Rydberg blockade on a 28-site patch of the kagome lattice, at detuning Δ = 3

28 atoms sit on a triangular grid of spacing 1 (dots are empty):
   1   .   2   .   .   .
 3   4   5   .   6   .   .
   .   7   .   8   .   .
 .   .   9  10  11  12  13
   .   .  14   .  15   .
 .   .  16  17  18  19  20
   .  21   .  22   .   .
23  24  25   .  26   .   .
  27   .  28   .   .   .
A radius of 1.9 blockades 69 pairs. No such pair may be doubly excited. In units of half the Rabi frequency, H = −Σ σˣᵢ − Δk on the allowed configurations, where k counts excited atoms and Δ = 3. Bound the lowest energy E₀.

Bounds, including those on Hψ/ψ, ⟨k⟩ and the cliques' levels, are rounded outwards (lower ones down, upper ones up). Widths come from the printed bounds.

Keeping the blockade only inside the cliques {1,3,4}, {2,6}, {5,7,9}, {8,11,12}, {10,14,17}, {13,15,20}, {16,21,25}, {18,19,22}, {23,24,27}, {26,28} enlarges the space, which can only lower the energy. Each clique is then a superatom whose drive grows as √size, with lowest level −(3 + √(9 + 4×3))/2 > −3.792 and −(3 + √(9 + 4×2))/2 > −3.562, so E₀ ≥ −8×3.792 − 2×3.562 = −37.46.

Off-diagonal elements are ≤ 0, so E₀ ≥ min Hψ/ψ for any ψ > 0 (Barta). The N(k) configurations with k excitations leave at most F(k) atoms free to be excited. Take ψ = 1.34ᵏ. Then Hψ/ψ (last column) is lowest for an excited set that leaves the most free:
k | N | such a set | its free atoms | F | −k/1.34 − 3k − 1.34F ≥
0 | 1 | {} | {1…28} | 28 | −37.52
1 | 28 | {1} | {2,6…28} | 24 | −35.91
2 | 309 | {1,2} | {7…28} | 22 | −36.98
3 | 1748 | {1,2,7} | {8,11…28} | 19 | −36.7
4 | 5533 | {1,2,7,8} | {13…28} | 16 | −36.43
5 | 10,102 | {1,2,7,8,13} | {14,16,17,18,19,21…28} | 13 | −36.16
6 | 10,642 | {1,2,7,8,13,19} | {14,16,17,21,23…28} | 10 | −35.88
7 | 6326 | {1,2,7,8,13,19,26} | {14,16,17,21,23,24,25,27} | 8 | −36.95
8 | 2022 | {1,2,7,8,13,14,19,26} | {21,23,24,25,27} | 5 | −36.68
9 | 308 | {1,2,7,8,14,21,22,27,28} | {13,15,20} | 3 | −37.74
10 | 17 | {1,2,7,8,13,14,19,21,26,27} | {} | 0 | −37.47
So this ψ gives E₀ ≥ −37.74. From above, ψ = 4.5ᵏ weights the rows by N×20.25ᵏ, mostly k = 7 (2.0%), k = 8 (13.0%), k = 9 (40.1%) and k = 10 (44.8%). The unrounded weights give ⟨k⟩ ≥ 9.272, so E₀ ≤ −(3 + 2/4.5)⟨k⟩ ≤ −31.93.

Now let ψ be any function of k. Barta gives E₀ ≥ −37.15 if every ratio r(k) = ψ(k+1)/ψ(k) has F(k)r(k) ≤ 37.15 − 3k − k/r(k−1). Rounding each down:
  r(0) = 37.15/28 → 1.326
  r(1) = (37.15 − 3 − 1/1.326)/24 → 1.391
  r(2) = (37.15 − 6 − 2/1.391)/22 → 1.35
  r(3) = (37.15 − 9 − 3/1.35)/19 → 1.364
  r(4) = (37.15 − 12 − 4/1.364)/16 → 1.388
  r(5) = (37.15 − 15 − 5/1.388)/13 → 1.426
  r(6) = (37.15 − 18 − 6/1.426)/10 → 1.494
  r(7) = (37.15 − 21 − 7/1.494)/8 → 1.433
  r(8) = (37.15 − 24 − 8/1.433)/5 → 1.513
  r(9) = (37.15 − 27 − 9/1.513)/3 → 1.4
and finally 37.15 − 30 − 10/1.4 ≈ 0.0071 ≥ 0. This is a tridiagonal eigenproblem with squared off-diagonals (k+1)F(k) = 28, 48, 66, 76, 80, 78, 70, 64, 45, 30. Rayleigh's upper bound replaces F(k) by its mean (k+1)N(k+1)/N(k), giving 28, 2²×309/28 ≈ 44.1, 3²×1748/309 ≈ 50.9, 4²×5533/1748 ≈ 50.6, 5²×10102/5533 ≈ 45.6, 6²×10642/10102 ≈ 37.9, 7²×6326/10642 ≈ 29.1, 8²×2022/6326 ≈ 20.5, 9²×308/2022 ≈ 12.3, 10²×17/308 ≈ 5.52.

Or each excited atom brings its own factor:
atoms | neighbours | factor | true occupation ≈
1, 27 | 1: {3,4,5} | 1.61 | 0.91
2, 28 | 2: {4,5,6} | 1.82 | 0.88
3, 23 | 3: {1,4,7} | 1.61 | 0.002
6, 26 | 6: {2,8,11} | 1.38 | 0.02
13, 20 | 13: {12,15,20} | 1.35 | 0.34
4, 24 | 4: {1,2,3,5,7} | 0.24 | <0.0001
7, 21 | 7: {3,4,5,9,10} | 1.33 | 0.91
12, 19 | 12: {8,11,13,15,19} | 1.38 | 0.11
5, 25 | 5: {1,2,4,7,8,9} | 1.33 | 0.001
8, 22 | 8: {5,6,9,10,11,12} | 1.28 | 0.78
9, 16 | 9: {5,7,8,10,14,16} | 1.31 | 0.0002
14 | 14: {9,10,11,16,17,18} | 1.32 | 0.91
10, 17 | 10: {7,8,9,11,14,15,17} | 1.32 | 0.001
11, 18 | 11: {6,8,10,12,14,15,18} | 1.31 | 0.001
15 | 15: {10,11,12,13,17,18,19,20} | 1.16 | 0.15
Of the 37,036 configurations, none is worse than the first of these three:
  {1,2,7,8,14,15,21,22,27,28} excited, none free: −30 − 2/1.61 − 2/1.82 − 2/1.33 − 2/1.28 − 1/1.32 − 1/1.16 ≥ −37.028
  {1,2,7,8,14,21,22,27,28} excited, {13,15,20} free: −27 − 2/1.61 − 2/1.82 − 2/1.33 − 2/1.28 − 1/1.32 − 2×1.35 − 1.16 ≥ −37.025
  {1,2,7,8,13,14,19,23,25,26} excited, none free: −30 − 2/1.61 − 1/1.82 − 2/1.33 − 1/1.28 − 1/1.35 − 1/1.32 − 2/1.38 ≥ −37.025
So E₀ ≥ −37.028, against −37.74 with one factor.

Barta's and Rayleigh's bounds, each optimized separately, with parameters counted after symmetry and widths relative to the 3.662 that driving provably gains below −30:
  ψ(k), from the two tridiagonal eigenvalues (10 parameters): [−37.1472, −31.9906], 141%
  a factor per excited atom (15 parameters, 0.5 s): [−37.0207, −33.5987], 93%
  × a function of k (24 parameters, 0.7 s): [−36.0271, −33.5991], 66%
  × a factor per free atom (39 parameters, 3 s): [−34.2528, −33.6506], 16%
  × pair factors at distance 2 in the blockade graph (91 parameters, 18 s): [−33.8828, −33.6514], 6.3%
  eigenvector (all 37,036 configurations, 0.1 s): [−33.6621, −33.6620]

Elsewhere ψ(k) gives [−5.95, −5.48] at Δ = −4, [−16.24, −12.69] at Δ = 0, [−29.01, −23.29] at Δ = 2 and [−201.48, −200.27] at Δ = 20. For large Δ the ends approach −10Δ − 30/Δ and −10Δ − 5.52/Δ.